H in an anisotropic trap: a two-sided bound from Temple's inequality, and the terms that raise the lower bound

An electron moves at distance r from a charge 1 fixed at the origin, and at distance ρ from the z axis. A harmonic trap centred on the origin has frequency 4 along z and 10 across. E is the ground-state energy. In atomic units
  H = −∇²/2 + V, with V = −1/r + 50ρ² + 8z².
The task is to bound E from both sides, without a basis set. Proved bounds are rounded outwards at each step, starting from unrounded values. The window and the final percentages come from the printed energies, and a number after “at most” is rounded up.

The configurations are 0 ≤ ρ ≤ r, and V = −1/r + 8r² + 42ρ². The lowest state is unique and has no nodes, so it is a function of r and ρ. With Δ = ∇²,
  |∇r|² = 1, |∇ρ|² = 1, ∇r·∇ρ = ρ/r, Δr = 2/r, Δρ = 1/ρ.

Let E₁ be the next level among states of this form, or the start of their continuum if there is none. On these states (H − E)(H − E₁) ≥ 0, as no level lies between. For a trial state with mean ⟨H⟩ < E₁ and variance σ² = ⟨H²⟩ − ⟨H⟩², that gives
  ⟨H⟩ − σ²/(E₁ − ⟨H⟩) ≤ E ≤ ⟨H⟩ (Temple's inequality).
E₁ may be replaced by a proved lower bound that is still above ⟨H⟩, but not by a variational estimate, which is too high. So first bound E₁ from below.

Share the kinetic energy between K = −κ∇²/2 − 1/r and L = −η²∇²/2 + 50ρ² + 8z², with κ + η² = 1.
Take K first. This is hydrogen-like, with levels −1/(2κn²), and among all states with this symmetry there is one with n = 1 below those with n = 2. So its two lowest levels are at least K₀ = −1/(2κ) and K₁ = −1/(8κ).
Now take L. This is an oscillator with frequencies 10η across the axis and 4η along it. So its two lowest levels are at least L₀ = 12η and L₁ = 20η.
By Weyl's inequality, E₁ is at least K₁ + L₀ and at least K₀ + L₁. Scan η from 0 to 0.95 in steps of 0.05. Some of the results, including the best, are:
  η | K₁ + L₀ | K₀ + L₁
  0 | −0.13 | −0.50
  0.3 | 3.46 | 5.45
  0.6 | 7.00 | 11.21
  0.9 | 10.14 | 15.36
The best is η = 0.9, which proves E₁ ≥ 15.36.

So use E₁ ≥ 15.36. Now take ψ = P exp(−S). For any function g,
  H(g exp(−S)) = (Wg + ∇S·∇g − Δg/2) exp(−S), with W = V + ΔS/2 − |∇S|²/2.
The variance is the mean square of Hψ/ψ − ⟨H⟩, the deviation of the local energy. Each round shows how much of it lies in a few regions, but chooses its term by scanning a fixed list of 16 terms for P and 3 for S, with S limited to three terms in all. A constant in a denominator is tried at two values, and the better is used. Terms are ranked by the lower bound that they give. The best term, one of the next four, the one with the lowest ⟨H⟩ and a few drawn at random are shortlisted and optimized more thoroughly, and the best of them is kept. A large variational calculation, which is no part of the proof, is done first to set the regions and the constants, to measure gains and to judge when to stop.
The tables below are only computed. Those of the shortlists use unrounded values, and leave out near-ties with the best. For each state that is kept, P is optimized again after S is rounded, and ⟨H⟩ and σ² are enclosed by quadrature with rigorous error bounds.

Start with S = 3.8r and P = 1. The local energy is
  W = 2.8/r − 7.22 + 8r² + 42ρ²,
so its mean and variance follow from those of its terms, which are shown rounded:
  term | mean | covariances with the terms so far
  1/r | 3.800 | 14.44
  r² | 0.2078 | −0.3947, 0.06474
  ρ² | 0.1385 | −0.2632, 0.04316, 0.03837
Then ⟨H⟩ ≈ 10.899 and σ² ≤ 135. Temple's correction is at most 135/4.46 ≤ 30.3, which proves −19.5 ≤ E ≤ 10.90.

Round 1. Of four regions, which may overlap, those with the most variance are:
  region | probability | share of σ² | mean deviation there
  r < 0.15 | 11% | 51% | 13
  r > 0.6 | 17% | 37% | 9
  ρ < 0.08 | 8% | 50% | 12
With S = αr, some shortlisted terms for P have these values of ∇S·∇g − Δg/2:
  g = 1/(0.1 + r²): 3/(0.1 + r²)² − 2αr/(0.1 + r²)² − 4r²/(0.1 + r²)³
  g = ρ⁴: 4αρ⁴/r − 8ρ²
With all the parameters optimized again for each shortlisted term:
  term | its coefficient | ⟨H⟩ | σ² | lower bound
  1/(0.1 + r²) in P | −0.078 | 9.584 | 45.6 | 1.69
  r² in S | 4.2 | 9.306 | 6.23 | 8.28
  ρ² in S | 3.5 | 9.399 | 14.5 | 6.97
  ρ⁴ in P | −0.13 | 10.657 | 117 | −14.1
Keep r² in S. Rounded, S = 0.9r + 4.1r² and P = 1.
Then ⟨H⟩ ≈ 9.298 and σ² ≤ 6.20. Temple's correction is at most 6.20/6.06 ≤ 1.03, which proves 8.26 ≤ E ≤ 9.30.

Round 2. Of four regions, which may overlap, those with the most variance are:
  region | probability | share of σ² | mean deviation there
  r > 0.6 | 7% | 42% | −1.5
  ρ < 0.08 | 7% | 6% | −0.7
  ρ > 0.5 | 8% | 15% | 2.2
With S = αr + βr², some shortlisted terms for P have these values of ∇S·∇g − Δg/2:
  g = r: −1/r + α + 2βr
  g = r²ρ²: −2r² − 7ρ² + 4αrρ² + 8βr²ρ²
  g = r³: −6r + 3αr² + 6βr³
  g = ρ²: −2 + 2αρ²/r + 4βρ²
With all the parameters optimized again for each shortlisted term:
  term | its coefficient | ⟨H⟩ | σ² | lower bound
  r in P | −0.76 | 9.30855 | 6.15 | 8.293
  r²ρ² in P | −0.53 | 9.24961 | 5.59 | 8.334
  r³ in P | −0.40 | 9.30879 | 6.13 | 8.295
  ρ² in P | −0.87 | 9.02398 | 2.80 | 8.582
  ρ² in S | 2.6 | 8.78935 | 0.0632 | 8.7797
Keep ρ² in S. Rounded, S = 0.92r + 1.85r² + 2.62ρ² and P = 1.
Then ⟨H⟩ ≈ 8.789328 and σ² ≤ 0.0632. Temple's correction is at most 0.0632/6.57 ≤ 0.00962, which proves 8.77970 ≤ E ≤ 8.78933.

Round 3. Of four regions, which may overlap, those with the most variance are:
  region | probability | share of σ² | mean deviation there
  r > 0.6 | 12% | 33% | 0.05
  ρ < 0.08 | 7% | 30% | 0.20
  ρ > 0.5 | 7% | 27% | 0.27
With S = αr + βr² + γρ², some shortlisted terms for P have these values of ∇S·∇g − Δg/2:
  g = r² − ρ²: −1 + 2αr − 2αρ²/r + 4βr² − 4βρ²
  g = r³: −6r + 3αr² + 6βr³ + 6γrρ²
  g = r²ρ²: −2r² − 7ρ² + 4αrρ² + 8βr²ρ² + 4γr²ρ² + 4γρ⁴
  g = ρ²: −2 + 2αρ²/r + 4βρ² + 4γρ²
With all the parameters optimized again for each shortlisted term:
  term | its coefficient | ⟨H⟩ | σ² | lower bound
  r² − ρ² in P | no gain (meaning under about 1% of what is left to gain)
  r³ in P | −0.17 | 8.789685 | 0.0448 | 8.78286
  r²ρ² in P | −0.23 | 8.788370 | 0.0223 | 8.78497
  ρ²/(0.3 + r²) in P | 0.16 | 8.788161 | 0.00452 | 8.78747
  ρ² in P | 0.95 | 8.788591 | 0.0247 | 8.78483
Keep ρ²/(0.3 + r²) in P. Rounded, S = 0.984r + 1.73r² + 2.89ρ² and P = 1 + 0.165ρ²/(0.3 + r²).
Then ⟨H⟩ ≈ 8.7881617 and σ² ≤ 0.00455. Temple's correction is at most 0.00455/6.57 ≤ 6.93×10⁻⁴, which proves 8.787468 ≤ E ≤ 8.788162.

Round 4. Of four regions, which may overlap, those with the most variance are:
  region | probability | share of σ² | mean deviation there
  r > 0.6 | 12% | 56% | within ±0.005
  ρ < 0.08 | 7% | 15% | 0.002
  ρ > 0.5 | 7% | 45% | −0.05
With S = αr + βr² + γρ², some shortlisted terms for P have these values of ∇S·∇g − Δg/2:
  g = rρ⁴: −8rρ² − 5ρ⁴/r + 5αρ⁴ + 10βrρ⁴ + 8γrρ⁴ + 2γρ⁶/r
  g = r²: −3 + 2αr + 4βr² + 4γρ²
With all the parameters optimized again for each shortlisted term:
  term | its coefficient | ⟨H⟩ | σ² | lower bound
  rρ⁴ in P | −0.034 | 8.7881503 | 0.00418 | 8.787514
  ρ⁴/(0.2 + r)² in P | 0.096 | 8.7881301 | 0.00340 | 8.787613
  r²ρ² in P | −0.078 | 8.7880961 | 0.00279 | 8.787672
  r² in P | 0.36 | 8.7880623 | 0.00176 | 8.787795
Keep r² in P. Rounded, S = 0.99r + 2.05r² + 2.83ρ² and P = 1 + 0.14ρ²/(0.3 + r²) + 0.36r².
Then ⟨H⟩ ≈ 8.7880631 and σ² ≤ 0.00181. Temple's correction is at most 0.00181/6.57 ≤ 2.76×10⁻⁴, which proves 8.787787 ≤ E ≤ 8.788064.

Round 5. Of four regions, which may overlap, those with the most variance are:
  region | probability | share of σ² | mean deviation there
  r < 0.15 | 7% | 20% | −0.003
  r > 0.6 | 12% | 34% | within ±0.0005
  ρ > 0.5 | 7% | 21% | −0.015
With S = αr + βr² + γρ², some shortlisted terms for P have these values of ∇S·∇g − Δg/2:
  g = r: −1/r + α + 2βr + 2γρ²/r
  g = ρ⁴/r: −8ρ²/r + 4ρ⁴/r³ + 3αρ⁴/r² + 6βρ⁴/r + 8γρ⁴/r − 2γρ⁶/r³
  g = ρ⁶/r⁵: −18ρ⁴/r⁵ + 20ρ⁶/r⁷ + αρ⁶/r⁶ + 2βρ⁶/r⁵ + 12γρ⁶/r⁵ − 10γρ⁸/r⁷
With all the parameters optimized again for each shortlisted term:
  term | its coefficient | ⟨H⟩ | σ² | lower bound
  r in P | 0.13 | 8.7880656 | 0.00174 | 8.787801
  ρ²/(0.2 + r) in P | 0.076 | 8.7880657 | 0.00115 | 8.787891
  ρ²/(0.1 + r²) in P | 0.014 | 8.7880718 | 0.00150 | 8.787844
  ρ⁴/r in P | 0.078 | 8.7880356 | 0.00107 | 8.787873
  ρ⁶/r⁵ in P | 0.0026 | 8.7880554 | 0.00148 | 8.787831
Keep ρ²/(0.2 + r) in P, although ρ⁴/r in P gives a lower ⟨H⟩. Rounded, S = 0.996r + 2.08r² + 2.84ρ² and P = 1 + 0.088ρ²/(0.3 + r²) + 0.404r² + 0.073ρ²/(0.2 + r).
Then ⟨H⟩ ≈ 8.7880662 and σ² ≤ 0.00116. Temple's correction is at most 0.00116/6.57 ≤ 1.77×10⁻⁴, which proves 8.787889 ≤ E ≤ 8.788067.

Round 6. Of four regions, which may overlap, those with the most variance are:
  region | probability | share of σ² | mean deviation there
  r > 0.6 | 12% | 60% | 0.002
  ρ < 0.08 | 7% | 11% | −0.012
  ρ > 0.5 | 7% | 28% | −0.016
With all the parameters optimized again for each shortlisted term:
  term | its coefficient | ⟨H⟩ | σ² | lower bound
  ρ² in P | no gain
  rρ⁴ in P | no gain
  r²ρ² in P | −0.054 | 8.78805276 | 9.44×10⁻⁴ | 8.787909
  ρ⁴/r in P | 0.091 | 8.78803410 | 2.86×10⁻⁴ | 8.7879905
  ρ²/(1 + r) in P | no gain
  ρ⁴/(0.2 + r)² in P | 0.095 | 8.78803063 | 1.99×10⁻⁴ | 8.7880003
Keep ρ⁴/(0.2 + r)² in P. Rounded, S = 0.997r + 2.05r² + 2.905ρ² and P = 1 + 0.083ρ²/(0.3 + r²) + 0.38r² + 0.097ρ²/(0.2 + r) + 0.095ρ⁴/(0.2 + r)².
Then ⟨H⟩ ≈ 8.78803069 and σ² ≤ 2.01×10⁻⁴. Temple's correction is at most 2.01×10⁻⁴/6.57 ≤ 3.06×10⁻⁵, which proves 8.7880000 ≤ E ≤ 8.7880307.

Round 7. Of four regions, which may overlap, those with the most variance are:
  region | probability | share of σ² | mean deviation there
  r > 0.6 | 12% | 55% | 0.008
  ρ < 0.08 | 7% | 16% | 0.010
  ρ > 0.5 | 7% | 24% | −0.004
With S = αr + βr² + γρ², some shortlisted terms for P have these values of ∇S·∇g − Δg/2:
  g = 1/(0.1 + r²): 3/(0.1 + r²)² − 2αr/(0.1 + r²)² − 4βr²/(0.1 + r²)² − 4γρ²/(0.1 + r²)² − 4r²/(0.1 + r²)³
With all the parameters optimized again for each shortlisted term:
  term | its coefficient | ⟨H⟩ | σ² | lower bound
  r²ρ² in P | −0.025 | 8.78802901 | 1.71×10⁻⁴ | 8.7880030
  r³ in P | −0.040 | 8.78802990 | 1.60×10⁻⁴ | 8.7880056
  ρ⁶/r⁵ in P | −0.00077 | 8.78803014 | 1.81×10⁻⁴ | 8.7880025
  rρ⁴ in P | −0.0048 | 8.78803039 | 1.96×10⁻⁴ | 8.7880006
  1/(0.1 + r²) in P | −0.00023 | 8.78803050 | 1.68×10⁻⁴ | 8.7880049
Keep r³ in P, although r²ρ² in P gives a lower ⟨H⟩. Rounded, S = r + 1.98r² + 2.91ρ² and P = 1 + 0.08ρ²/(0.3 + r²) + 0.333r² + 0.102ρ²/(0.2 + r) + 0.092ρ⁴/(0.2 + r)² − 0.045r³.
Then ⟨H⟩ ≈ 8.78803040 and σ² ≤ 1.65×10⁻⁴. Temple's correction is at most 1.65×10⁻⁴/6.57 ≤ 2.52×10⁻⁵, which proves 8.7880052 ≤ E ≤ 8.7880305.
Only seven rounds were planned, so stop here.

The window is 2.5×10⁻⁵ wide. The large variational calculation gives E ≈ 8.7880251 and E₁ ≤ 18.33 (computed). So 79% of the window lies below E, and a better bound on E₁ could cut Temple's correction by at most 32%.